Quantum bond vibrations in an acyclic C₁₃H₁₅ skeleton

In a Su–Schrieffer–Heeger model without Coulomb terms, 13 π electrons in all, each of spin ½, move on 13 carbon atoms, bonded along 1–2–3–4–5–6–7–8–9, 3–13, 4–12, 5–11, 7–10. The one-electron matrix h has −t on each of the 12 bonds, and each t is the coordinate of its own untruncated oscillator, with the potential (t − 1)²/κ and the quantum ω. In units of an unstrained bond's hopping, κ = 0.5 and ω = 0.1. Enclose the ground energy E, counted from the free oscillators' zero-point energy.

Bounds are rounded outwards (lower ones down, upper ones up), and both terms of a bond's energy are rounded so as to lower it. The tables' gaps come from the printed numbers.

At t = 1, det(x + h) = x(x¹² − 12x¹⁰ + 51x⁸ − 94x⁶ + 76x⁴ − 26x² + 3). The occupied Hückel levels are −2.223, −1.878, −1.438, −0.881, −0.670, −0.489, 0, the last singly, which before rounding give −15.157. A Lewis structure that doubles 1–2, 3–13, 4–12, 5–11, 7–10, 8–9, at t = 1.5, gives E ≤ −6·2.5 = −15.

At any geometry the electrons' energy is at least −tr|X|, with X = h − μ, and tr|X| ≤ tr(A + XA⁻¹X)/2 for every matrix A > 0. That is quadratic in the t's, so H lies above a set of softened harmonic oscillators. For μ = 0 and a diagonal A, each atom adds −A/2. A bond gains −ct², with c the mean of 1/A on its two atoms, and its ground energy is −c/(1 − κc) + (ω/2)(√(1 − κc) − 1).
A = 1.9, as in McClelland's bound, gives E ≥ −13·0.95 − 12(0.7143 + 0.0071) = −21.0068. Better, take A = 1.4 on the six atoms with one bond, 1.9 on the three atoms with two bonds and 2.3 on the four atoms with three bonds:
two bonds of type 1–2: c = 165/266, 1 − κc = 367/532, energy −0.8992 − 0.0085
four bonds of type 1–3: c = 185/322, 1 − κc = 459/644, energy −0.8062 − 0.0078
four bonds of type 2–3: c = 210/437, 1 − κc = 332/437, energy −0.6326 − 0.0065
two bonds of type 3–3: c = 10/23, 1 − κc = 18/23, energy −0.5556 − 0.0058
So E ≥ −(6·1.4 + 3·1.9 + 4·2.3)/2 − 2·0.9077 − 4·0.814 − 4·0.6391 − 2·0.5614 = −20.4006.

From above, relaxing the bonds to t = 1 + κp, with p the bond order, moves the levels to −2.82, −2.43, −1.93, −1.30, −1.02, −0.79, 0, at an elastic cost of 2.733. From the unrounded levels, that determinant gives E ≤ −17.849, and mixing in states with one phonon and one electron–hole pair gives E ≤ −17.876 (20 ms). The tables give upper minus lower bound relative to the upper bound's gain over Hückel, here 2.719. The choice A = |X|, with μ at the Fermi level, makes the inequality exact at one geometry, but here μ lies on the half-filled level, so |X| is singular. The first two rows are worked above, and the last bound is a separate certificate with a full matrix A.
A | E ≥ | gap
a number | −21.0068 | 115%
by number of bonds | −20.4006 | 93%
optimized (8 ms) | −18.132 | 9.4%

The optimized A leaves frequencies of 0.27, 0.32, 0.74, 0.76, 0.78, 0.78, 0.81, 0.83, 0.85, 0.87, 0.88, 0.89 times ω. Against the determinant it loses 0.283, 43% of that in the potential's minimum and 57% in zero-point energy, while the phonon admixture gains 0.027. Uncertified:
bonds | relaxed t | mean t in the lower bound
1–2 | 1.47 | 1.46
2–3 | 1.18 | 1.18
3–4, 7–8 | 1.17 | 1.17
3–13 | 1.44 | 1.43
4–5 | 1.16 | 1.16
4–12 | 1.44 | 1.44
5–6, 6–7 | 1.27 | 1.26
5–11, 7–10 | 1.38 | 1.38
8–9 | 1.47 | 1.47

one change | range of relaxed t | E ≥, optimized A | E ≤ | gap
ω = 0.03 | as above | −18.013 | −17.857 | 5.8%
ω = 0.3 | as above | −18.426 | −17.922 | 18%
ω = 0.5 | as above | −18.691 | −17.962 | 26%
ω = 1 | as above | −19.296 | −18.041 | 44%
κ = 0.1 | 1.04 to 1.09 | −15.778 | −15.695 | 15%
κ = 0.2 | 1.07 to 1.19 | −16.368 | −16.236 | 12%
κ = 0.3 | 1.10 to 1.28 | −16.955 | −16.780 | 11%
κ = 1.2 | 1.32 to 2.15 | −22.318 | −21.781 | 8.1%
κ = 1.5 | 1.38 to 2.45 | −24.145 | −23.481 | 8.0%